The 3pπ level of SiF²²⁺ at R = 1.5 bohr

An electron in ℝ³ has H = −½Δ − 14/r_A − 9/r_B in atomic units, with A and B fixed 1.5 apart. In ξ = (r_A+r_B)/1.5 and η = (r_B−r_A)/1.5, 3pπ has axial angular momentum m = 1, one node in ξ and no node in η. We enclose the 3pπ eigenvalue E.

Bounds are rounded outwards (lower ones down, upper ones up). Gaps and percentages come from the printed numbers, unless stated otherwise.

At R = 0 the level is the 3p state of charge 23, at −529/18. At large R, 3pπ becomes A's n = 3 parabolic state with n₁ = 1, n₂ = 0, at −98/9.

With E = −(8/9)p², 2r_Ar_B(H−E) splits into
X = −∂(ξ²−1)∂ + 1/(ξ²−1) + p²(ξ²−1) − 34.5ξ on ξ > 1 and Y = −∂(1−η²)∂ + 1/(1−η²) + p²(1−η²) − 7.5η on |η| < 1.
Let α be X's second eigenvalue, and β Y's lowest. Both grow with p, and they cancel at the p of 3pπ. So any p and λ with α ≥ λ ≥ −β prove E ≥ −(8/9)p², and the reverse inequalities prove the reverse.

For a lower bound take p = 4.23 and λ = −9, and put ν = 34.5/2p = 575/141 and x = 8.46(ξ−1). Expand in Laguerre functions, f = √x e^(−x/2) Σ cₖLₖ⁽¹⁾(x), whose squared norms go as the binomials C(k+1,1). X is the diagonal 16.92(k+1) − ν(ν−1) − 34.5, plus D†D with D = x d/dx + x/2 − 434/141, minus 4.23/(x+16.92). D†D is a sum of squares that link neighbouring k. The last term is −1/4 plus more squares, since f²x/(x+16.92) is the minimum of (f−d)² + xd²/16.92 over a second series d with coefficients dₖ. Dropping the squares that reach k ≥ 3 can only lower X + 9. It leaves a diagonal tail ≥ 29.3 and this form, exact in the proof and rounded here:
−21.38c₀² − 8.924c₁² + 37.37c₂² + (2.578c₀ + 2c₁)² + 2(1.578c₁ + 3c₂)² + 0.25(c₀ − d₀)² + 0.5(c₁ − d₁)² + 0.75(c₂ − d₂)² + 0.02955(d₀ − d₁)² + 0.08865(d₁ − d₂)².
Gaussian elimination, here and below on the exact form, gives the pivots 0.280 (d₀), −14.7 (c₀), 0.615 (d₁), 1.94 (c₁), 0.823 (d₂), 9.77 (c₂). Each negative one counts an eigenvalue under λ, and with one negative pivot, α ≥ −9.

On series Σ (2l+1)uₗPₗ⁽¹⁾(η) of associated Legendre functions, Y − 9 has the form Σ C(l+1,2)[(2l+1)(l²+l−16.5)uₗ² + 7.5(l+2)(uₗ−uₗ₊₁)² + 17.8929(l+2)(l+3)(uₗ−uₗ₊₂)²/(2l+3)]. Dropping the squares that reach l ≥ 7 leaves a tail ≥ 39.5 and this symmetric 6×6 band matrix:
l | diagonal | to l+1 | to l+2 | pivot
1 | 21.94 | −22.5 | −42.94 | 21.9
2 | 108.4 | −90 | −153.4 | 85.3
3 | 526.8 | −225 | −357.9 | 232
4 | 1827 | −450 | −683.2 | 615
5 | 3823 | −787.5 | – | 1053
6 | 8432 | – | – | 3546
With no negative pivot, β ≥ 9 and E ≥ −(8/9)(4.23)² ≥ −15.91.

For an upper bound keep every square, but set the coefficients with k ≥ 3 or l ≥ 7 to zero, which can only raise α and β. At p = 4.2, λ = −9.1 and ν = 115/28, X + 9.1 gives
−21.61c₀² − 9.623c₁² + 35.97c₂² + (2.607c₀ + 2c₁)² + 2(1.607c₁ + 3c₂)² + 3(0.6071c₂)² + 0.25(c₀ − d₀)² + 0.5(c₁ − d₁)² + 0.75(c₂ − d₂)² + 0.02976(d₀ − d₁)² + 0.08929(d₁ − d₂)² + 0.1786d₂²,
with pivots 0.280 (d₀), −14.8 (c₀), 0.616 (d₁), 1.46 (c₁), 1.00 (d₂), −7.93 (c₂), so α < −9.1. Y − 9.1 gives Σ C(l+1,2)[(2l+1)(l²+l−16.6)uₗ² + 7.5(l+2)(uₗ−uₗ₊₁)² + 17.64(l+2)(l+3)(uₗ−uₗ₊₂)²/(2l+3)], which is about −139 at (u₁, u₂, u₃, u₄, u₅, u₆) = (100, 52, 22, 8, 2, 1). So β < 9.1 and E < −15.68.

Keeping N Laguerre and L Legendre terms, and tuning p, gives these bounds on E. The spreads are the distances between the two bounds on α, and on β, at the true p.
N | L | α spread | β spread | lower | upper | gap/(−E) | time
0 | 0 | – | – | −29.7 | none | – | 5 ms
3 | 2 | 0.01 | 15 | −24.5 | −14.2 | 65% | 8 ms
3 | 4 | 0.01 | 4 | −17.9 | −15.5 | 15% | 10 ms
3 | 6 | 0.01 | 0.1 | −15.800 | −15.738 | 0.39% | 7 ms
4 | 8 | 2×10⁻⁵ | 0.0009 | −15.74376 | −15.74333 | 0.0027% | 7 ms
4 | 10 | 2×10⁻⁵ | 3×10⁻⁶ | −15.7433620 | −15.7433526 | 6.0×10⁻⁵% | 7 ms
5 | 12 | 1×10⁻⁷ | 4×10⁻⁹ | −15.743355032 | −15.743354960 | 4.6×10⁻⁷% | 10 ms
The first row, with no squares, solves 8p + 17.25/p − 297.5625/p² = 40.25. With long cuts but one whole group of squares omitted, the bound is −22.5 without p²(1−η²) (43% too low), −17.8 without D†D (13% too low), −17.0 without 7.5(1−η) (8.0% too low) and −15.766 without the differences of the dₖ (0.14% too low).

Uncertified, the eigenfunctions of X and Y for 3pπ have ⟨ξ⟩ = 1.509, ⟨ξ²⟩ = 2.438, ⟨η⟩ = 0.737 and ⟨η²⟩ = 0.580. So ⟨1/r_A⟩ = (4/3)(1.509 + 0.737)/(2.438 − 0.580) = 1.61, ⟨1/r_B⟩ = (4/3)(1.509 − 0.737)/(2.438 − 0.580) = 0.554. Their unrounded values give ⟨−½Δ⟩ = 11.8 and, by the virial theorem, dE/dR = 2.6.

Stretching SiF²²⁺ in 3pπ, cuts that reach a gap of 0.01% before rounding give:
R | p | N | L | E
0.8 | 2.4 | 4 | 6 | [−18.746, −18.744]
1.5 | 4.2 | 4 | 8 | [−15.744, −15.743]
2.5 | 6.6 | 4 | 10 | [−14.045, −14.044]
4 | 10 | 4 | 12 | [−12.961, −12.959]
6 | 15 | 4 | 15 | [−12.309, −12.308]
12 | 29 | 3 | 21 | [−11.620, −11.618]